A ferromagnet with one antiferromagnetic bond on a graph of seven sites and ten bonds

For spins ½, Dᵢⱼ = 1/4 − Sᵢ·Sⱼ projects a pair on its singlet. Up to which K is the polarized state, of energy 0, a ground state?
  (a) H = D₁₂ + D₁₃ + 3D₂₅ + 3D₃₅ + D₃₆ + 3D₄₅ + D₄₇ + 3D₅₆ + D₆₇ − K·D₂₄
  (b) H = 3D₁₂ + 3D₁₃ + D₂₄ + 3D₂₅ + D₃₆ + D₄₅ + D₄₇ + D₅₆ + D₆₇ − K·D₃₅
  (c) H = D₁₂ + D₁₃ + D₂₄ + D₂₅ + D₃₆ + D₄₅ + D₄₇ + D₅₆ + D₆₇ − K·D₃₅
  (d) H = D₁₂ + D₁₃ + D₂₄ + D₂₅ + D₃₅ + D₃₆ + D₄₅ + D₅₆ + D₆₇ − K·D₄₇

Bounds are rounded outwards (lower ones down, upper ones up).

(a) By the octopus inequality of Caputo, Liggett and Richthammer, a star of positive couplings obeys Σᵢ JᵢDₖᵢ ≥ Σ JᵢJⱼDᵢⱼ/ΣJ, summed over the pairs of its ends, just as a star of conductances equals a mesh. Remove sites 1, 7, 3, 5 and 6 in turn:
  D₁₂ + D₁₃ ≥ (1/2)D₂₃
  D₄₇ + D₆₇ ≥ (1/2)D₄₆
  (1/2)D₂₃ + 3D₃₅ + D₃₆ ≥ (1/3)D₂₅ + (1/9)D₂₆ + (2/3)D₅₆, making (10/3)D₂₅ and (11/3)D₅₆
  (10/3)D₂₅ + 3D₄₅ + (11/3)D₅₆ ≥ D₂₄ + (11/9)D₂₆ + (11/10)D₄₆, making (4/3)D₂₆ and (8/5)D₄₆
  (4/3)D₂₆ + (8/5)D₄₆ ≥ (8/11)D₂₄, making (19/11)D₂₄
So H ≥ (19/11 − K)D₂₄, whatever the number of flipped spins.

One flipped spin with amplitudes cᵢ has 2⟨ψ|Dᵢⱼ|ψ⟩ = (cᵢ − cⱼ)². Take the network's voltages, in reverse order: c₂ = 22, c₄ = 0,
  c₆ = (6c₄ + 5c₂)/11 = 10
  c₅ = (10c₂ + 9c₄ + 11c₆)/30 = 11
  c₃ = (6c₅ + 2c₆ + c₂)/9 = 12
  c₇ = (c₄ + c₆)/2 = 5
  c₁ = (c₂ + c₃)/2 = 17
Then 2⟨ψ|H|ψ⟩ = 5² + 5² + 3·11² + 3·1² + 2² + 3·11² + 5² + 3·1² + 5² − 22²K = 836 − 484K. The threshold is exactly K = 19/11 ≈ 1.7273.

Subtracting the mean of c leaves this unchanged, and makes the squared norm 1163 − 77²/7 = 316. At K = 2, then, the ground-state energy is at least 19/11 − 2 = −3/11 ≥ −0.2728 and at most (836 − 968)/(2·316) = −33/158 ≤ −0.2088. Numerically (uncertified) it is −0.219.

(b) Remove sites 1, 7, 2, 4 and 6 in turn:
  3D₁₂ + 3D₁₃ ≥ (3/2)D₂₃
  D₄₇ + D₆₇ ≥ (1/2)D₄₆
  (3/2)D₂₃ + D₂₄ + 3D₂₅ ≥ (3/11)D₃₄ + (9/11)D₃₅ + (6/11)D₄₅, making (17/11)D₄₅
  (3/11)D₃₄ + (17/11)D₄₅ + (1/2)D₄₆ ≥ (2/11)D₃₅ + (1/17)D₃₆ + (1/3)D₅₆, making D₃₅, (18/17)D₃₆ and (4/3)D₅₆
  (18/17)D₃₆ + (4/3)D₅₆ ≥ (36/61)D₃₅, making (97/61)D₃₅
So H ≥ (97/61 − K)D₃₅.

The voltages are c₃ = 61, c₅ = 0,
  c₆ = (27c₃ + 34c₅)/61 = 27
  c₄ = (34c₅ + 11c₆ + 6c₃)/51 = 13
  c₂ = (2c₄ + 6c₅ + 3c₃)/11 = 19
  c₇ = (c₄ + c₆)/2 = 20
  c₁ = (c₂ + c₃)/2 = 40
Then 2⟨ψ|H|ψ⟩ = 3·21² + 3·21² + 6² + 3·19² + 34² + 13² + 7² + 27² + 7² − 61²K = 5917 − 3721K. The threshold is exactly K = 97/61 ≈ 1.5902.

The squared norm becomes 6980 − 180²/7 = 16460/7. At K = 2, then, the ground-state energy is at least 97/61 − 2 = −25/61 ≥ −0.4099 and at most (5917 − 7442)/(2·(16460/7)) = −2135/6584 ≤ −0.3242. Numerically it is −0.336.

(c) Remove sites 1, 7, 2, 4 and 6 in turn:
  D₁₂ + D₁₃ ≥ (1/2)D₂₃
  D₄₇ + D₆₇ ≥ (1/2)D₄₆
  (1/2)D₂₃ + D₂₄ + D₂₅ ≥ (1/5)D₃₄ + (1/5)D₃₅ + (2/5)D₄₅, making (7/5)D₄₅
  (1/5)D₃₄ + (7/5)D₄₅ + (1/2)D₄₆ ≥ (2/15)D₃₅ + (1/21)D₃₆ + (1/3)D₅₆, making (1/3)D₃₅, (22/21)D₃₆ and (4/3)D₅₆
  (22/21)D₃₆ + (4/3)D₅₆ ≥ (44/75)D₃₅, making (23/25)D₃₅
So H ≥ (23/25 − K)D₃₅.

The voltages are c₃ = 25, c₅ = 0,
  c₆ = (11c₃ + 14c₅)/25 = 11
  c₄ = (14c₅ + 5c₆ + 2c₃)/21 = 5
  c₂ = (2c₄ + 2c₅ + c₃)/5 = 7
  c₇ = (c₄ + c₆)/2 = 8
  c₁ = (c₂ + c₃)/2 = 16
Then 2⟨ψ|H|ψ⟩ = 9² + 9² + 2² + 7² + 14² + 5² + 3² + 11² + 3² − 25²K = 575 − 625K. The threshold is exactly K = 23/25 = 0.92.

The squared norm becomes 1140 − 72²/7 = 2796/7. At K = 1, then, the ground-state energy is at least 23/25 − 1 = −0.08 and at most (575 − 625)/(2·(2796/7)) = −175/2796 ≤ −0.0625. Numerically it is −0.063.

(d) Remove sites 1, 2, 3, 5 and 6 in turn:
  D₁₂ + D₁₃ ≥ (1/2)D₂₃
  (1/2)D₂₃ + D₂₄ + D₂₅ ≥ (1/5)D₃₄ + (1/5)D₃₅ + (2/5)D₄₅, making (6/5)D₃₅ and (7/5)D₄₅
  (1/5)D₃₄ + (6/5)D₃₅ + D₃₆ ≥ (1/10)D₄₅ + (1/12)D₄₆ + (1/2)D₅₆, making (3/2)D₄₅ and (3/2)D₅₆
  (3/2)D₄₅ + (3/2)D₅₆ ≥ (3/4)D₄₆, making (5/6)D₄₆
  (5/6)D₄₆ + D₆₇ ≥ (5/11)D₄₇
So H ≥ (5/11 − K)D₄₇.

The voltages are c₄ = 11, c₇ = 0,
  c₆ = (6c₇ + 5c₄)/11 = 5
  c₅ = (c₄ + c₆)/2 = 8
  c₃ = (6c₅ + 5c₆ + c₄)/12 = 7
  c₂ = (2c₄ + 2c₅ + c₃)/5 = 9
  c₁ = (c₂ + c₃)/2 = 8
Then 2⟨ψ|H|ψ⟩ = 1² + 1² + 2² + 1² + 1² + 2² + 3² + 3² + 5² − 11²K = 55 − 121K. The threshold is exactly K = 5/11 ≈ 0.4545.

The squared norm becomes 404 − 48²/7 = 524/7. At K = 1, then, the ground-state energy is at least 5/11 − 1 = −6/11 ≥ −0.5455 and at most (55 − 121)/(2·(524/7)) = −231/524 ≤ −0.4408. Numerically it is −0.468.